Casimir inequalities for the spin-2 Heisenberg J₁–J₃ chain

Each site n ∈ ℤ has a spin Sₙ of length 2 (ħ = 1), and

H = Σₙ [Sₙ·Sₙ₊₁ + Sₙ·Sₙ₊₃].

Bound the ground-state energy per site, e, in exact rationals by adding angular momenta.

Bounds are rounded outwards (lower ones down, upper ones up), but a fraction's decimal after ≈ is rounded to the nearest. The gap and percentages come from the printed bounds, and the one after “at most” is rounded up.

Averaged over n, let x = ⟨Sₙ·Sₙ₊₁⟩ and y = ⟨Sₙ·Sₙ₊₃⟩, so that e = x + y. A block here is two groups of spins, with one coupling inside each and one between them. The pairs in a group of total length A add up to [A(A + 1) − Σs(s + 1)]/2, and groups of lengths A ≥ B have a scalar product in [−B(A + 1), AB]. A block's lowest level is a linear inequality on the means, and a linear program combines these.

Single bonds give x ≥ −6 and y ≥ −6, so e ≥ −6 − 6 = −12.

Blocks of three spins:
- S₁·(S₂ + S₄) ≥ −2×(4 + 1), so x + y ≥ −10 (the last optimum had −12).
Then e = (x + y) ≥ −10. An optimal point is x = −5, y = −5.

Blocks of four spins:
- S₂·(S₁ + S₃ + S₅) ≥ −2×(6 + 1), so 2x + y ≥ −14 (was −15).
- S₄·(S₁ + S₃ + S₇) ≥ −2×(6 + 1), so x + 2y ≥ −14 (was −15).
Then e = (1/3)(2x + y) + (1/3)(x + 2y) ≥ −14/3 − 14/3 = −28/3 ≈ −9.3333. An optimal point is x = −14/3, y = −14/3.

Blocks of five spins:
- S₄·(S₁ + S₃ + S₅ + S₇) ≥ −2×(8 + 1), so x + y ≥ −9 (was −28/3).
Then e = (x + y) ≥ −9. An optimal point is x = −5, y = −4. Such blocks of six gain nothing in x and y alone.

All two-group blocks of up to six among seven consecutive spins, with 6 unknowns, stay at −9.

From above, take products of blocks in which two groups at full length are coupled to their least total spin. The projection theorem gives the moments, and a bond between blocks has their product. Periods of 1, 2, 3, 4 and 6 sites were searched.
- Single spins, repeated every two sites: point S₁ up and S₂ down. Then x = −4 and y = −4, so e ≤ −8.
- Pairs: nothing lower was found.
- Up to four spins: nothing lower was found.

Numerically, locally translation-invariant density matrices on 5 spins certify e ≥ −9.436 (1 s), and a matrix-product state of bond dimension 32 certifies e ≤ −8.716 (2 s). The gap between the rational bounds −9 and −8 is 1.00, about 11% of |e| ≈ 8.716. By the numerical bounds, the rational lower bound's own error is at most 29% of that gap.

The matrix-product state has x = −4.409 and y = −4.308 (uncertified).

With coupling J on the y bonds, e = x + Jy. Other blocks then matter too:
- S₂·(S₁ + S₃) ≥ −2×(4 + 1), so x ≥ −5.
- S₄·(S₁ + S₇) ≥ −2×(4 + 1), so y ≥ −5.

J | optimal x, y | e ≥
0 to 1 | −5, −4 | −5 − 4J
1 to 4 | −4, −5 | −4 − 5J